A two-dimensional donor near a hard hyperbolic hollow

Let r₁ and r₂ be the distances from z = −0.5 and z = 0.5 on the axis. An electron is kept to r₁ − r₂ > 0.8, with ψ = 0 on the boundary and H = −½∇² − 1/r₂, in effective atomic units. Enclose E, the lowest level that is odd in y, in the continuum (y, z) plane.

Bounds are rounded outwards (lower ones down, upper ones up), as are the least and greatest ratios before they are added. Gaps come from the printed numbers.

Removing the wall gives E ≥ −2/9.

With ξ, η = (r₁ ± r₂) and ψ = y f(ξ)g(η), 2r₁r₂(H − ε)ψ/ψ = α(ξ) + β(η), where
  αf = (1 − ξ²)f″ − 3ξf′ − (½εξ² + ξ)f,
  βg = (η² − 1)g″ + 3ηg′ + (½εη² − η)g.
For positive f and g that vanish at the wall, min α + min β ≥ 0 proves E ≥ ε, and max α + max β ≤ 0 proves E ≤ ε, since (H − ε)ψ/ψ then has one sign (Barta). Write ε = −p²/0.5. Put t = (ξ − 1)/(ξ + 1) in f and η = 1 − 0.2t in g, with derivatives in t from now on. The form f = e^(−pξ)(ξ + 1)^σ u(t), with σ = 0.5/p − 1.5, keeps α bounded. When a quotient's numerator and denominator are expanded in t^j(1 − t)^(n − j), it is a weighted mean of the ratios of their coefficients.

At p = 0.0952:
  14161αu = −(14161t − 28322t² + 14161t³)u″ − (21241.5 + 72552.4912t − 99186.5t²)u′ − (89688.52669056 + 225929t)u,
  u = 1 + 10t + 10t² + 4t³,
  α = (−302103.52669056 − 2556389.1789056t − 3643682.0909056t² − 1108436.00116224t³ − 53342t⁴)/[14161(1 + 10t + 10t² + 4t³)],
  with ratios −302103.52669056/14161 ≈ −21.333, −3764803.28566784/198254 ≈ −18.990, −13125470.78776576/651406 ≈ −20.149, −17273381.82645248/821338 ≈ −21.031, −7663952.797664/354025 ≈ −21.648.
  βg = −(10t − t²)g″ − (15 − 3t)g′ − (1.00906304 − 0.203625216t + 0.0003625216t²)g, and a finite β needs g″(1) = −(4/3)g′(1),
  g = (1 − t)(70 − 36t + 5t²) = 70 − 106t + 41t² − 5t³,
  β = (1519.3655872 − 727.41996544t + 62.598800512t² + 1.0311768576t³ − 0.001812608t⁴)/(70 − 36t + 5t²),
  with ratios 1519.3655872/70 ≈ 21.705, 5350.04238336/244 ≈ 21.926, 6996.532427392/317 ≈ 22.071, 4021.4312303616/182 ≈ 22.096, 855.5737865216/39 ≈ 21.938.
Since −21.65 + 21.70 > 0, E ≥ −0.018127.

At p = 0.0941:
  885481αu = −(885481t − 1770962t² + 885481t³)u″ − (1328221.5 + 4649299.9516t − 6310816.5t²)u′ − (5692836.69768639 + 14565721.5t)u,
  u = 1 + 11t + 19t² + 8t³,
  α = (−20303273.19768639 − 212449919.64215029t − 382725098.41684141t² − 142705675.91989112t³ − 7569264t⁴)/[885481(1 + 11t + 19t² + 8t³)],
  with ratios −20303273.19768639/885481 ≈ −22.929, −293663012.43289585/13282215 ≈ −22.109, −1141894496.52941062/51357898 ≈ −22.234, −1626718724.47077037/73494923 ≈ −22.134, −765753231.17656921/34533759 ≈ −22.174.
  βg = −(10t − t²)g″ − (15 − 3t)g′ − (1.00885481 − 0.203541924t + 0.0003541924t²)g,
  g = (1 − t)(27 − 14t + 2t²) = 27 − 41t + 16t² − 2t³,
  β = (587.76092013 − 288.380400712t + 25.1231402492t² + 0.4120425416t³ − 0.0007083848t⁴)/(27 − 14t + 2t²),
  with ratios 587.76092013/27 ≈ 21.769, 2062.663279808/94 ≈ 21.943, 2686.5474588932/122 ≈ 22.021, 1536.560801424/70 ≈ 21.951, 324.914993824/15 ≈ 21.661.
Since −22.10 + 22.03 < 0, E ≤ −0.017709.

Polynomials fitted to flatten α and β do better, and are checked exactly. Numerical solutions guide the fits and each ε. The ranges are taken at ε ≈ E, and gaps are relative to the free level's binding 2/9.
degree | range of α | range of β | lower | upper | relative gap | seconds
2 | 0.84 | 8.9 | −0.0196 | −0.0129 | 0.030 | 0.1
3 | 0.014 | 0.23 | −0.01802 | −0.01783 | 8.6e-4 | 0.1
4 | 1.0e-5 | 0.0011 | −0.01791099 | −0.01791017 | 3.7e-6 | 0.1
6 | 3.0e-9 | 9.7e-8 | −0.017910536348 | −0.017910536274 | 3.3e-10 | 0.1
α and β approach the separation constants −21.88 and 21.88 (uncertified).

Scaling the wall and both foci together:
nucleus's z | lower | upper
0.35 | −0.01771 | −0.01770
0.45 | −0.01785 | −0.01784
0.5 | −0.01792 | −0.01791
0.7 | −0.01819 | −0.01818